A Delsarte–Yudin test of the axes through a regular simplex with 8 vertices as a ground state of (1 − r²)³ on ℝP⁶

N = 8 undirected axes in ℝ⁷ act as classical particles. Two at an angle θ have the distance r = sin θ. The energy E sums (1 − r²)³ over all 28 pairs, and E₀ is its minimum. The candidate is the axes through the vectors in ℝ⁸ with 1 entry 7 and 7 entries −1, normalized, in the hyperplane of zero sum.

Bounds are rounded outwards (lower ones down, upper ones up).

Each has squared length 56. Moving j of the positive entries, in C(1, j) C(7, j) ways, lowers the dot product by 64j, so the inner product of the unit vectors is 1 − (8/7)j. For axes these inner products are squared.

With t = cos²θ, a pair has f(t) = t³. The zonal polynomials of ℝP⁶ are P₁ = (7t − 1)/6, P₂ = (33t² − 18t + 1)/16, P₃ = (143t³ − 143t² + 33t − 1)/32, … Decimals are calculated from unrounded values, and then rounded.
t | partners n | f | P₁ | P₂ | P₃
1/49 | 7 | 1/117649 | −1/7 | 97/2401 | −1415/117649
So E/N = ½ Σ n f = 1/33614. The candidate's structure factors S_k = 1 + Σ n P_k are S₁ = 0, S₂ = 440/343, S₃ = 15392/16807, so it's a 1-design. Any configuration's S_k are sums of squares, and for h = Σ c_k P_k,
2E/N = 8c₀ − h(1) + Σ n (f − h) + Σ_(k≥1) c_k S_k.
A bound needs h ≤ f and c₁, c₂, … ≥ 0.

Equality needs h to touch f at the candidate's value of t, tangentially. That takes degree 1, which the design's strength covers. At t = 1/49, f = 1/117649 and f′ = 3/2401, so the tangent is h = 19/117649 + (18/16807) P₁. The slack f − h = (1/49)(t − 1/49)²(2 + 49t) is nonnegative on [0, 1).

Hence E₀/N ≥ (8c₀ − h(1))/2 = (8 × 19/117649 − 145/117649)/2. Both slack sums vanish exactly on the candidate, so it is a ground state, and 0.0000297495 ≤ E₀/N ≤ 0.0000297496. Newton's products have no negative coefficient on P₁, P₂, …, so the proof works for every f with nonnegative derivatives: the candidate is universally optimal in Cohn and Kumar's sense.